Rydberg blockade on a 34-site patch of the triangular lattice, at detuning Δ = 3

34 atoms sit on a triangular grid of spacing 1 (dots are empty):
 .   .   1   2   .   .   .
   .   3   4   5   6   .   .
 .   7   8   9  10  11   .
   .  12  13  14  15  16  17
18  19  20  21  22  23   .
   .  24  25  26  27  28   .
 .   .  29  30  31  32   .
   .   .   .  33  34   .   .
A radius of 1.9 blockades 142 pairs. No such pair may be doubly excited. In units of half the Rabi frequency, H = −Σ σˣᵢ − Δk on the allowed configurations, where k counts excited atoms and Δ = 3. Bound the lowest energy E₀.

Bounds, including those on Hψ/ψ, ⟨k⟩ and the cliques' levels, are rounded outwards (lower ones down, upper ones up) unless marked ≈. Widths come from the printed bounds.

Keeping the blockade only inside the cliques {1,2,3,4}, {5,6,9,10}, {7,8,12,13}, {11,16,17,23}, {14,15,21,22}, {18,19,24}, {20,25,26,29}, {27,28,32}, {30,31,33,34} enlarges the space, which can only lower the energy. Each clique is then a superatom whose drive grows as √size, with lowest level −(3 + √(9 + 4×4))/2 = −4 and −(3 + √(9 + 4×3))/2 > −3.792, so E₀ ≥ −7×4 − 2×3.792 = −35.584.

Off-diagonal elements are ≤ 0, so E₀ ≥ min Hψ/ψ for any ψ > 0 (Barta). The N(k) configurations with k excitations leave at most F(k) atoms free to be excited. Take ψ = 1.04ᵏ. Then Hψ/ψ (last column) is lowest for an excited set that leaves the most free:
k | N | such a set | its free atoms | F | −k/1.04 − 3k − 1.04F ≥
0 | 1 | {} | {1…34} | 34 | −35.36
1 | 34 | {17} | {1…10,12,13,14,15,18…22,24…34} | 30 | −35.17
2 | 419 | {17,18} | {1…10,13,14,15,20,21,22,25…34} | 26 | −34.97
3 | 2396 | {1,7,18} | {6,9,10,11,14,15,16,17,20,21,22,23,25…34} | 22 | −34.77
4 | 6805 | {1,7,17,18} | {6,9,10,14,15,20,21,22,25…34} | 18 | −34.57
5 | 9702 | {1,6,7,17,18} | {14,20,21,22,25…34} | 14 | −34.37
6 | 6916 | {1,7,17,18,28,34} | {6,9,10,14,15,20,21,25,26,29} | 10 | −34.17
7 | 2390 | {1,6,7,17,18,28,34} | {14,20,21,25,26,29} | 6 | −33.98
8 | 356 | {1,6,7,14,17,18,25,28} | {33,34} | 2 | −33.78
9 | 16 | {1,6,7,14,16,18,25,27,33} | {} | 0 | −35.66
So this ψ gives E₀ ≥ −35.66. From above, ψ = 5.8ᵏ weights the rows by N×33.64ᵏ, mostly k = 7 (7.3%), k = 8 (36.6%) and k = 9 (55.4%). The unrounded weights give ⟨k⟩ ≥ 8.467, so E₀ ≤ −(3 + 2/5.8)⟨k⟩ ≤ −28.32.

Now let ψ be any function of k. Barta gives E₀ ≥ −34.15 if every ratio r(k) = ψ(k+1)/ψ(k) has F(k)r(k) ≤ 34.15 − 3k − k/r(k−1). Rounding each down:
  r(0) = 34.15/34 → 1.004
  r(1) = (34.15 − 3 − 1/1.004)/30 → 1.005
  r(2) = (34.15 − 6 − 2/1.005)/26 → 1.006
  r(3) = (34.15 − 9 − 3/1.006)/22 → 1.007
  r(4) = (34.15 − 12 − 4/1.007)/18 → 1.009
  r(5) = (34.15 − 15 − 5/1.009)/14 → 1.013
  r(6) = (34.15 − 18 − 6/1.013)/10 → 1.022
  r(7) = (34.15 − 21 − 7/1.022)/6 → 1.05
  r(8) = (34.15 − 24 − 8/1.05)/2 → 1.265
and finally 34.15 − 27 − 9/1.265 ≈ 0.035 ≥ 0. This is a tridiagonal eigenproblem with squared off-diagonals (k+1)F(k) = 34, 60, 78, 88, 90, 84, 70, 48, 18. Rayleigh's upper bound replaces F(k) by its mean (k+1)N(k+1)/N(k), giving 34, 2²×419/34 ≈ 49.3, 3²×2396/419 ≈ 51.5, 4²×6805/2396 ≈ 45.4, 5²×9702/6805 ≈ 35.6, 6²×6916/9702 ≈ 25.7, 7²×2390/6916 ≈ 16.9, 8²×356/2390 ≈ 9.53, 9²×16/356 ≈ 3.64.

Barta's and Rayleigh's bounds, each optimized separately, with parameters counted after symmetry and widths relative to the 3.3107 that driving provably gains below −27:
  ψ(k), from the two tridiagonal eigenvalues (9 parameters): [−34.1433, −28.4007], 173%
  a factor per excited atom (17 parameters, 0.3 s): [−34.9126, −30.1745], 143%
  × a function of k (25 parameters, 0.4 s): [−32.8993, −30.1770], 82%
  × a factor per free atom (41 parameters, 2 s): [−31.0428, −30.2714], 23%
  eigenvector (all 29,035 configurations, 0.1 s): [−30.3108, −30.3107]

With 41 parameters, the ψ found by minimizing ⟨H⟩ has min Hψ/ψ ≈ −49.10, while Barta's best ψ has ⟨H⟩ ≈ −29.60.

Elsewhere ψ(k) gives [−7.05, −6.10] at Δ = −4, [−17.01, −12.33] at Δ = 0, [−27.55, −20.62] at Δ = 2 and [−180.92, −180.18] at Δ = 20. For large Δ the ends approach −9Δ − 18/Δ and −9Δ − 3.64/Δ.